Stability against breakup of charges (−3, +4, +3, −3) of masses (5, 1.5, 1.5, 1) in a plane

Four point charges move in a continuous plane, with H = Σ pᵢ²/2mᵢ + Σᵢ<ⱼ qᵢqⱼ/rᵢⱼ and ħ = 1. Particles 1 to 4 have charges −3, +4, +3, −3 and masses 5, 1.5, 1.5, 1. E is the bottom of the spectrum, at zero total momentum. Labels such as 12 name groups of particles. Is there a bound state, and by how much?

All bounds are rounded outwards (lower ones down, upper ones up), with T and the required −V rounded up. Percentages come from the printed numbers and, except the first trial function's, are rounded down.

By the HVZ theorem the continuum starts at the lowest breakup into two fragments. A trial energy proves binding only against lower bounds on those. A fragment with no attraction counts as 0, and a pair with attraction −g/r and ν = 1/mᵢ + 1/mⱼ has −2g²/ν. Triples are bounded below by a verified local energy (Barta) or by their pairs. Upper bounds come from Gaussians or from their own breakups. Rounded outwards:
12: g = 12, ν = 13/15, energy [−332.31, −332.30]
13: g = 9, ν = 13/15, energy [−186.93, −186.92]
24: g = 12, ν = 5/3, energy −172.8
34: g = 9, ν = 5/3, energy −97.2
123: [−332.78, −332.30], not shown to be below its pair 12
124: [−359.24, −357.47], at least 7.5% below its pair 12
134: [−187.75, −187.12], at least 0.10% below its pair 13
234: [−173.04, −172.80], not shown to be below its pair 24

The breakups are:
fragments | their charges | energy
12 + 34 | +1, 0 | [−429.51, −429.50]
13 + 24 | 0, +1 | [−359.73, −359.72]
124 + 3 | −2, +3 | [−359.24, −357.47]
123 + 4 | +4, −3 | [−332.78, −332.30]
134 + 2 | −3, +4 | [−187.75, −187.12]
234 + 1 | +4, −3 | [−173.04, −172.80]
14 + 23 | −6, +7 | 0
The lowest is 12 + 34.

A first trial function is exp(−Σ aᵢⱼrᵢⱼ²), with a₁₂ = 300, a₁₃ = 1.1, a₂₄ = 0.55, a₃₄ = 46 and the rest zero. Its kinetic energy is Σaν ≈ (300 × 13/15 + 1.1 × 13/15 + 0.55 × 5/3 + 46 × 5/3) ≈ 339. Each ⟨1/r⟩ is √(2π/Ω), where Ω is the pair's resistance in a network of conductances aᵢⱼ: Ω₁₂ = 0.003329, Ω₁₃ = 0.6088, Ω₁₄ = 0.6160, Ω₂₃ = 0.6099, Ω₂₄ = 0.6171, Ω₃₄ = 0.02157. The potential energy is −12 × 43.44 − 9 × 3.213 + 9 × 3.194 + 12 × 3.210 − 12 × 3.191 − 9 × 17.07 ≈ −675. The total, about −336, is 22% short of −429.51.

Sums of such Gaussians, with every aᵢⱼ locally optimized as a random search adds terms, under a growing cap on their widths, give in ball arithmetic the upper bounds U. Margins are relative, and rounded down.
Gaussians | U | margin below −429.51 | seconds
1 | −337 | −21.6% | 0.04
3 | −406 | −5.48% | 0.1
8 | −426 | −0.818% | 0.4
20 | −439.42 | 2.30% | 0.8
60 | −444.82 | 3.56% | 1.6
200 | −445.39 | 3.69% | 6.0

U first passes −429.51 with 20 Gaussians. The system is bound, by at least 15.8. A separate splitting of H into triples gives E ≥ −518.3, so the binding energy is at most 88.8.

In the last trial state (⟨1/r⟩ is rounded so as to raise the energy, and ⟨r⟩ is uncertified):
pairs | qᵢqⱼ | ⟨1/r⟩ | ⟨r⟩ | ⟨r⟩ of the pair alone
12 | −12 | 49.419 | 0.0432 | 0.0361
13 | −9 | 19.979 | 0.111 | 0.0481
14 | +9 | 14.572 | 0.115 | –
23 | +12 | 13.250 | 0.122 | –
24 | −12 | 18.582 | 0.112 | 0.0694
34 | −9 | 20.565 | 0.0939 | 0.0926
Its potential energy is thus V ≤ −890.76, and its kinetic energy is found to be T ≤ 368.62/m₁ + 341.21/m₂ + 93.280/m₃ + 82.016/m₄. For other masses the same state, best dilated, gives E ≤ −V²/(4T). That proves binding if it's below each breakup whose fragments don't have opposite charges, since a 1/r tail binds any that do. For example:
change | T | E ≤ | those breakups ≥ | verdict
m₁ × 0.8 | 463.84 | −427.6 | −411.4 (12 + 34) | bound
m₁ × 1.25 | 430.66 | −460.6 | −445.6 (12 + 34) | bound
m₂ × 0.8 | 502.27 | −394.9 | −376.0 (12 + 34) | bound
m₂ × 1.25 | 399.91 | −496.0 | −490.0 (12 + 34) | bound
m₃ × 0.8 | 460.95 | −430.3 | −420.7 (12 + 34) | bound
m₃ × 1.25 | 432.97 | −458.1 | −438.0 (12 + 34) | bound
m₄ × 0.8 | 465.91 | −425.7 | −416.9 (12 + 34) | bound
m₄ × 1.25 | 429.00 | −462.3 | −442.8 (12 + 34) | bound
At the original masses it's enough that −V ≥ 874.77 > √(4 × 445.40 × 429.51). The repulsions add up to at most 290.2 and can only raise thresholds, so they could all be 5.5% stronger.